Vibrational levels v = 0 to 5 of ²⁶Mg⁷⁸Se

The ¹Σ⁺ state of ²⁶Mg⁷⁸Se, not rotating, is modelled in cm⁻¹ on the whole line by

H = −1.696 d²/dx² + V, V = 24060y² + 800y³ − 100y⁴ − 200y⁵ + 300y⁶, y = 1 − e⁻ˣ < 1.

Here x = 1.4(r − 2.286) for a bond length r in Å, and the reduced mass 19.485 u gives the kinetic coefficient K = 1.696. V was fitted to CCSD(T)/def2-TZVPP energies from 2.03 to 2.63 Å (rms error 0.2 cm⁻¹ about its unrounded minimum) and made to keep a single well outside that range; the rounded numbers define H.

Enclose the eigenvalues E₀ < … < E₅. Could a single Morse curve have these 6 levels? All claims are about this model, not about experiment.

Bounds, including derived ones and any figure marked "at least", are rounded outwards (lower ones down, upper ones up). Unless stated otherwise, widths and differences come from the printed numbers.

A lower bound on E₅ from a trial function needs one on E₆ first. The Morse curve M = 23700(y + 0.002)² − 6 lies under V, since V − M ≈ 5.905 − 94.8y + 360y² + 800y³ − 100y⁴ − 200y⁵ + 300y⁶ is never negative for y ≤ 1 (Sturm's theorem). Its levels, 401.7768(v + ½) − 1.696(v + ½)² − 6, are lower bounds by the min–max principle: E₀ ≥ 194.4, E₁ ≥ 592.8, E₂ ≥ 987.8, E₃ ≥ 1379.4, E₄ ≥ 1767.6, E₅ ≥ 2152.4 and E₆ ≥ 2533.8.

As trial functions take φ_v = exp(−(118.7 − v)x − 119.1e⁻ˣ) L_v^(237.4 − 2v)(238.2e⁻ˣ), with L a Laguerre polynomial. They are the eigenfunctions of a Morse curve close to 24057(y + 0.00084)², and their mean energies ε and variances σ² are rational. Kato's inequalities, ε − σ²/(β − ε) ≤ E_v ≤ ε + σ²/(ε − α) for E_(v−1) ≤ α < ε < β ≤ E_(v+1), pass each level's best bound so far to its neighbour. Going down, the first step is 2172.8960 − 25.21/(2533.8 − 2172.8960) for E₅. Going up from E₀ ≤ 201.599, the first step is 602.3469 + 8.403/400.7479 for E₁.

v | ε | σ² | lower | upper
0 | 201.5981 | 4.141 | 201.587 | 201.599
1 | 602.3469 | 8.403 | 602.325 | 602.368
2 | 999.8516 | 7.545 | 999.832 | 999.871
3 | 1394.1116 | 6.891 | 1394.093 | 1394.130
4 | 1785.1266 | 11.30 | 1785.097 | 1785.156
5 | 2172.8960 | 25.21 | 2172.826 | 2172.962

Lehmann's method uses all functions at once: if (H − λ)(H − 2533.8) is negative on a j-dimensional space, at least j levels lie between λ and 2533.8, and as at most 6 lie below that, E_(6−j) > λ. Take exp(−(113.7 + k)x − 119.1e⁻ˣ) for k = 0, …, N − 1, which span φ₀ to φ₅ at N = 6. With Ritz values from above, the widths, in parts per million of the fundamental (400.8 cm⁻¹), are as follows. The first row is the table above, and the others are taken before rounding. Only the first row's time includes optimizing the exponents.

functions | E₀ | E₁ | E₂ | E₃ | E₄ | E₅ | time
one each | 30 | 110 | 97 | 92 | 150 | 340 | 600 ms
N = 6 | <0.001 | 0.024 | 0.92 | 10 | 29 | 150 | 8 ms
N = 10 | <0.001 | <0.001 | <0.001 | <0.001 | <0.001 | 0.052 | 10 ms
N = 14 | <0.001 | <0.001 | <0.001 | <0.001 | <0.001 | <0.001 | 20 ms

For v = 2, ε is provably below E_v (by 0.0029), so the mean alone would have been a false upper bound. The best of these enclosures for ²⁶Mg⁷⁸Se, rounded outwards, are:

v | E_v | E_v − 2E_(v−1) + E_(v−2)
0 | [201.58831, 201.58832] | –
1 | [602.34690, 602.34691] | –
2 | [999.85448, 999.85449] | [−3.25103, −3.25099]
3 | [1394.11103, 1394.11104] | [−3.25105, −3.25101]
4 | [1785.11646, 1785.11647] | [−3.25114, −3.25110]
5 | [2172.87063, 2172.87064] | [−3.25128, −3.25124]

A Morse spectrum has equal second differences, so these levels are not one. Extrapolating it from the lowest three gives 10E₂ − 15E₁ + 6E₀ for v = 5. That lies in [2172.87101, 2172.87132], and is too high by at least 0.00037 cm⁻¹.

Gaps and ratios use the printed bounds unless stated. Intermediate decimals and uncertified values are each rounded from full precision.